Spectral gap of a quantum graph with 14 vertices and 16 wires

The wires are AB, AD, AJ, BC, DE, EF, FM, GH, GI, HI of length 1; BK, CD, CI, EL, FG, HN of length 3. The Hamiltonian is −d²/dx², with ψ continuous and outgoing slopes that add up to zero at each vertex, so λ₁ = 0. Bound the gap λ₂. How far does it rise when two vertices are merged?

Bounds are rounded outwards (lower ones down, upper ones up). Percentages and ratios come from the printed bounds.

Cutting AJ, BK, EL, FM or HN disconnects the graph, so rearrangement compares it only with an interval of the same length 28 (Nicaise): λ₂ ≥ π²/784 ≥ 0.0125.

From above, take ψ linear on each wire, with A = −4, B = −4, C = −2, D = −3, E = −2, F = 0, G = 5, H = 6, I = 5, J = −4, K = −6, L = −3, M = 0, N = 9.

wire | ℓ | ∫ψ′² | ∫ψ | ∫ψ²
AB | 1 | 0 | −4 | 16
AD | 1 | 1 | −7/2 | 37/3
AJ | 1 | 0 | −4 | 16
BC | 1 | 4 | −3 | 28/3
BK | 3 | 4/3 | −15 | 76
CD | 3 | 1/3 | −15/2 | 19
CI | 3 | 49/3 | 9/2 | 19
DE | 1 | 1 | −5/2 | 19/3
EF | 1 | 4 | −1 | 4/3
EL | 3 | 1/3 | −15/2 | 19
FG | 3 | 25/3 | 15/2 | 25
FM | 1 | 0 | 0 | 0
GH | 1 | 1 | 11/2 | 91/3
GI | 1 | 0 | 5 | 25
HI | 1 | 1 | 11/2 | 91/3
HN | 3 | 3 | 45/2 | 171
all | 28 | 125/3 | 5/2 | 476

With its mean removed, λ₂ ≤ (125/3)/(476 − (5/2)²/28) = 14000/159861 ≤ 0.08758.

On all such functions, ∫ψ′² − 0.084∫ψ² has the diagonal (2.916, 2.193, 1.471, 2.193, 2.193, 2.193, 2.193, 2.193, 2.193, 0.972, 0.2493, 0.2493, 0.972, 0.2493) and the off-diagonals −1.014 for ℓ = 1 and −0.3753 for ℓ = 3. Of its pivots 2.92, 1.84, 0.912, 1.42, 1.47, 1.49, 2.10, 1.70, 0.101, −0.722, 0.556, 0.191, 0.434, 0.014, one is negative, so these functions' gap exceeds 0.084. The rest of a general ψ vanishes at the vertices, adds its energy without a cross term, and costs at least π²/9. By Cauchy–Schwarz, 1/λ₂ ≤ 1/0.084 + 9/π², so λ₂ ≥ 0.07802. Dividing the wires into equal elements, the same two arguments give:

length | nodes | lower | upper | width/upper | time
1 | 26 | 0.08254 | 0.08325 | 0.85% | 2 ms
1/2 | 54 | 0.08264 | 0.08282 | 0.22% | 4 ms
1/4 | 110 | 0.082666 | 0.082710 | 0.053% | 10 ms
1/8 | 222 | 0.082671 | 0.082683 | 0.015% | 50 ms

On a wire of length ℓ, a solution of energy k² is fixed by its end values, which allows an exact count. The number of levels below k² is Σ⌊kℓ/π⌋ plus the number of negative Gaussian pivots of the vertex matrix with diagonal Σ cot kℓ and off-diagonals −1/sin kℓ.

Here every kℓ is below π, so only the pivots count.

k | pivots, A to N | count
0.28753 | 10.1, 6.39, 3.15, 4.90, 5.08, 5.17, 7.28, 5.91, 0.288, −3.42, 1.79, 0.641, 1.46, 7.1×10⁻⁶ | 1
0.28754 | 10.1, 6.39, 3.15, 4.90, 5.08, 5.17, 7.28, 5.91, 0.288, −3.43, 1.79, 0.641, 1.46, −0.00011 | 2

The count alone gives 0.0826735 ≤ λ₂ ≤ 0.0826793, and its lower bound is 6.6 times the first one.

Merging is one constraint, so the new gap lies between λ₂ and λ₃. The same count gives λ₃ ≤ 0.1305, and is repeated for seven of the 91 pairs, starting where the trial ψ differs most.

merged | trial ψ at its vertices | new λ₂ ≥ | new λ₂ ≤ | change of midpoint
K with N | −6, 9 | 0.12077 | 0.12078 | +46%
H with J | 6, −4 | 0.12991 | 0.12992 | +57%
D with I | −3, 5 | 0.12459 | 0.12460 | +51%
F with I | 0, 5 | 0.096176 | 0.096178 | +16%
D with F | −3, 0 | 0.089807 | 0.089808 | +8.6%
C with F | −2, 0 | 0.084349 | 0.084351 | +2.0%
D with E | −3, −2 | 0.083995 | 0.083996 | +1.6%

Among these, the largest rise is 57%, for H with J.